Particular solutions in a notched hexagon

The vertices are A(0, 0), B(4, 0), C(4, 2), D(3, 1), E(1, 2) and F(0, 1), anticlockwise. Enclose the lowest eigenvalues of the continuum −∇² with hard walls.

Bounds are rounded outwards (lower ones down, upper ones up), and the relative error ε is rounded up.

In polar coordinates about a corner, with θ = 0 on the next side and continuous across the polygon, write [ν] = J_ν(2.21r) sin νθ. If ν is a multiple of 180°/angle, this vanishes on both adjacent sides. The sum u of the terms below solves −∇²u = 2.21²u exactly, and is fitted to be small on the walls. Every fit starts from an accurate finite-element estimate of the level.

corner | angle | terms | r, θ at (1.4, 0.8) | value there
A | 90° | −4.75[2] − 0.45[4] | 1.612, 29.7° | −1.926504
B | 90° | 0.05[2] + 0.81[4] | 2.720, 72.9° | −0.275145
C | 45° | 0.54[4] | 2.864, −20.2° | −0.164084
D | 251.57° | 0.53[0.716] + 0.27[1.431] + 1.89[2.147] + 2.52[2.862] + 2.11[3.578] + 0.85[4.293] | 1.612, 33.7° | 2.534407
E | 108.43° | −1.39[1.660] + 2.35[3.320] | 1.265, 63.4° | −0.930492
F | 135° | 1.65[4/3] − 3.12[8/3] − 4.22[4] | 1.414, 81.9° | 1.754662

side | u at its midpoint, corner by corner | proved bound on its size along the side
AB | −0.3265 − 0.7063 + 1.0334 = 0.0006 | 0.024
BC | −0.2735 + 0.3794 − 0.1456 + 0.0465 = 0.0068 | 0.016
CD | 0.0885 + 0.1720 + 0.3964 − 0.6520 = 0.0049 | 0.017
DE | 0.473 − 0.178 − 0.159 − 0.159 = −0.023 | 0.039
EF | −1.221 + 0.156 + 0.017 + 1.054 = 0.006 | 0.037
FA | 0.1016 + 0.1453 − 0.6846 + 0.4449 = 0.0072 | 0.0093

On the disc of radius 0.8 about (1.4, 0.8), the angular mean of u is 0.9928 J₀(2.21r), whose square integrates to 0.9928²π×0.8²(J₀² + J₁²), with J₀ = 0.3586 and J₁ = 0.5808 at the rim. So ‖u‖ ≥ 0.960. Then ε = (wall maximum)√area/‖u‖ ≤ 0.039√6/0.960 ≤ 0.10, and Moler–Payne puts a level between 2.21²/(1 ± ε), in [4.44, 5.43]. It is λ₁, since finite elements prove λ₂ ≥ 8.37. Longer sums, with the wavenumber refitted, give:

terms | relative error ε | lower | upper | time
24 | 0.0067 | 4.895 | 4.962 | 0.3 s
32 | 0.00049 | 4.9259 | 4.9309 | 0.4 s
40 | 9.2×10⁻⁵ | 4.92792 | 4.92884 | 0.5 s
48 | 3.1×10⁻⁵ | 4.92822 | 4.92854 | 0.6 s

With one corner left out and all 40 terms placed at the others, ε is 0.14 without D (ν = 0.716), 0.019 without F (ν = 4/3), 0.0069 without E (ν = 1.660), 0.00014 without A (ν = 2), 0.00010 without B (ν = 2) and 9.7×10⁻⁵ without C (ν = 4).

Higher levels are enclosed in the same way, and numbered by finite-element bounds on their neighbours.

level | the one before ≤ | the next ≥ | ε, 48 terms | enclosure
2 | 4.93 | 10.9 | 0.00017 | 8.4647 to 8.4677
3 | 8.47 | 14.0 | 0.00026 | 11.1449 to 11.1508
4 | 11.2 | 15.6 | 9.8×10⁻⁵ | 14.1952 to 14.1981